Sums of squares for the J₁–J₂ Heisenberg chain

Each site n ∈ ℤ has a spin ½, with Pauli matrices Xₙ, Yₙ, Zₙ, and

H = Σₙ [−XₙXₙ₊₁ − YₙYₙ₊₁ − ZₙZₙ₊₁ + 1.5 (XₙXₙ₊₂ + YₙYₙ₊₂ + ZₙZₙ₊₂)].

Bound the ground-state energy per site, e, by writing H as a constant plus squares.

Bounds are rounded outwards (lower ones down, upper ones up). Gaps come from the printed numbers.

Term by term, e ≥ −7.5. Anticommuting terms do better: (−X₁X₂ + 1.5Y₁Y₃ − Z₂Z₃)² = 4.25 and (1.5X₁X₃ − Y₂Y₃ + 1.5Z₃Z₅)² = 5.5, so e ≥ −√4.25 − √5.5 ≥ −4.407.

A square A†A has a nonnegative mean, and a Pauli string's lies in [−1, 1]. Write ≃ for equality once summed over translates.
A = 12 − 2Y₂Y₃ − 2X₃X₄ − 2Z₃Z₄ + 7Y₁Y₃ + 5X₃X₅ + 5Z₃Z₅ has A†A = 255 − 28Y₁Y₂ − 48Y₂Y₃ − 48X₃X₄ − 8Y₃Y₄ − 48Z₃Z₄ − 20X₄X₅ − 20Z₄Z₅ + 168Y₁Y₃ + 120X₃X₅ − 50Y₃Y₅ + 120Z₃Z₅ ≃ 255 − 68X₁X₂ − 84Y₁Y₂ − 68Z₁Z₂ + 120X₁X₃ + 118Y₁Y₃ + 120Z₁Z₃.
The summand of H is then ≃ 0.0125 A†A − 3.1875 − 0.15 X₁X₂ + 0.05 Y₁Y₂ − 0.15 Z₁Z₂ + 0.025 Y₁Y₃, so e ≥ −3.1875 − 0.15 − 0.05 − 0.15 − 0.025 = −3.5625.

A better choice:
B = 12 − X₂X₃ − 2Y₂Y₃ − X₃X₄ − 2Z₃Z₄ + 3X₁X₃ + 6Y₁Y₃ + 3X₃X₅ + 6Z₃Z₅ has B†B = 244 − 6X₁X₂ − 24Y₁Y₂ − 24X₂X₃ − 48Y₂Y₃ − 4Z₂Z₃ − 24X₃X₄ − 4Y₃Y₄ − 48Z₃Z₄ − 6X₄X₅ − 24Z₄Z₅ + 72X₁X₃ + 144Y₁Y₃ − 36Z₁Z₃ + 2X₂X₄ + 72X₃X₅ − 36Y₃Y₅ + 144Z₃Z₅ − 6X₁X₄ − 6X₂X₅ + 18X₁X₅ ≃ 244 − 60X₁X₂ − 76Y₁Y₂ − 76Z₁Z₂ + 146X₁X₃ + 108Y₁Y₃ + 108Z₁Z₃ − 12X₁X₄ + 18X₁X₅.
C = 10 + X₂X₃ − Y₂Y₃ − Z₂Z₃ − 2X₃X₄ − 2X₁X₃ + 5Y₁Y₃ + 5Z₁Z₃ + 7X₃X₅ has C†C = 210 − 4X₁X₂ − 10Y₁Y₂ − 10Z₁Z₂ + 18X₂X₃ − 18Y₂Y₃ − 18Z₂Z₃ − 40X₃X₄ − 28X₄X₅ − 90X₁X₃ + 120Y₁Y₃ + 120Z₁Z₃ − 4X₂X₄ + 140X₃X₅ + 8X₁X₄ + 14X₂X₅ − 28X₁X₅ ≃ 210 − 54X₁X₂ − 28Y₁Y₂ − 28Z₁Z₂ + 46X₁X₃ + 120Y₁Y₃ + 120Z₁Z₃ + 22X₁X₄ − 28X₁X₅.
D = 3 − 2X₁X₂ − 2Y₁Y₂ − 2Z₁Z₂ − 2X₂X₃ − 2Y₂Y₃ − 2Z₂Z₃ + X₁X₃ + Y₁Y₃ + Z₁Z₃ has D†D = 36 − 24X₁X₂ − 24Y₁Y₂ − 24Z₁Z₂ − 24X₂X₃ − 24Y₂Y₃ − 24Z₂Z₃ + 12X₁X₃ + 12Y₁Y₃ + 12Z₁Z₃ ≃ 36 − 48X₁X₂ − 48Y₁Y₂ − 48Z₁Z₂ + 12X₁X₃ + 12Y₁Y₃ + 12Z₁Z₃.
The summand of H is then ≃ 0.0083 B†B + 0.00453 C†C + 0.0051 D†D − 3.1601 − 0.01258 X₁X₂ + 0.00244 Y₁Y₂ + 0.00244 Z₁Z₂ + 0.01862 X₁X₃ − 0.0012 Y₁Y₃ − 0.0012 Z₁Z₃ − 0.00006 X₁X₄ − 0.02256 X₁X₅, so e ≥ −3.2212, after subtracting the sizes of the leftover strings.

Matrix-product states of bond dimension χ give e ≤ −2.083 (χ = 2), −2.607 (χ = 4), −2.657 (χ = 8), −2.691 (χ = 16) and −2.698 (χ = 32). From its unrounded means, the best has ⟨B†B⟩ = 32.4, ⟨C†C⟩ = 33.01 and ⟨D†D⟩ = 11.27. With their weights these contribute 0.269 + 0.150 + 0.057 = 0.476 to its excess of about 0.523 over −3.2212, and the leftover strings the rest. The best product state found has −1.583, which puts the correlation energy at about 1.115. Gaps to −2.698 below are fractions of that.

A semidefinite program finds the best squares built from all strings, of limited length, in a window of sites, with leftover terms of H bounded by their size:

most factors | most sites spanned | window | strings | e ≥ | gap | time
1 | 1 | 4 | 13 | −4.75001 | 184% | 0.02 s
1 | 1 | 12 | 37 | −4.75001 | 184% | 0.02 s
2 | 2 | 4 | 40 | −4.50001 | 162% | 0.02 s
2 | 2 | 10 | 112 | −4.50001 | 162% | 0.06 s
2 | 3 | 6 | 100 | −3.091 | 35% | 0.06 s
3 | 3 | 4 | 112 | −4.50001 | 162% | 0.05 s
3 | 3 | 6 | 208 | −3.063 | 33% | 0.3 s
2 | 3 | 10 | 184 | −2.987 | 26% | 0.3 s
3 | 3 | 8 | 304 | −3.029 | 30% | 1 s
3 | 3 | 12 | 496 | −2.891 | 17% | 4 s
3 | 4 | 6 | 397 | −3.044 | 31% | 0.4 s
4 | 4 | 6 | 640 | −3.044 | 31% | 2 s

So −2.891 ≤ e ≤ −2.698. The lower bound comes from the row (3, 3, 12), by a separate certificate that is not printed. The row (2, 3, 10) falls from −2.987 to −3.007 when the squares may not use Xₙ anywhere, −3.007 without Zₙ, −3.007 without Yₙ, −3.001 without ZₙXₙ₊₂, −3.001 without XₙZₙ₊₂, −3.001 without YₙXₙ₊₂, −3.001 without XₙYₙ₊₂ and −3.001 without YₙZₙ₊₂. Other strings, which it uses no more than these, were not tested.

uncertified mean | best row's optimum | trial state
XₙXₙ₊₁ | 0.041 | 0.026
YₙYₙ₊₁ | 0.041 | 0.027
ZₙZₙ₊₁ | 0.041 | 0.026
XₙXₙ₊₂ | −0.615 | −0.583
YₙYₙ₊₂ | −0.615 | −0.581
ZₙZₙ₊₂ | −0.615 | −0.583
XₙXₙ₊₃ | −0.100 | −0.048
XₙXₙ₊₄ | 0.276 | 0.236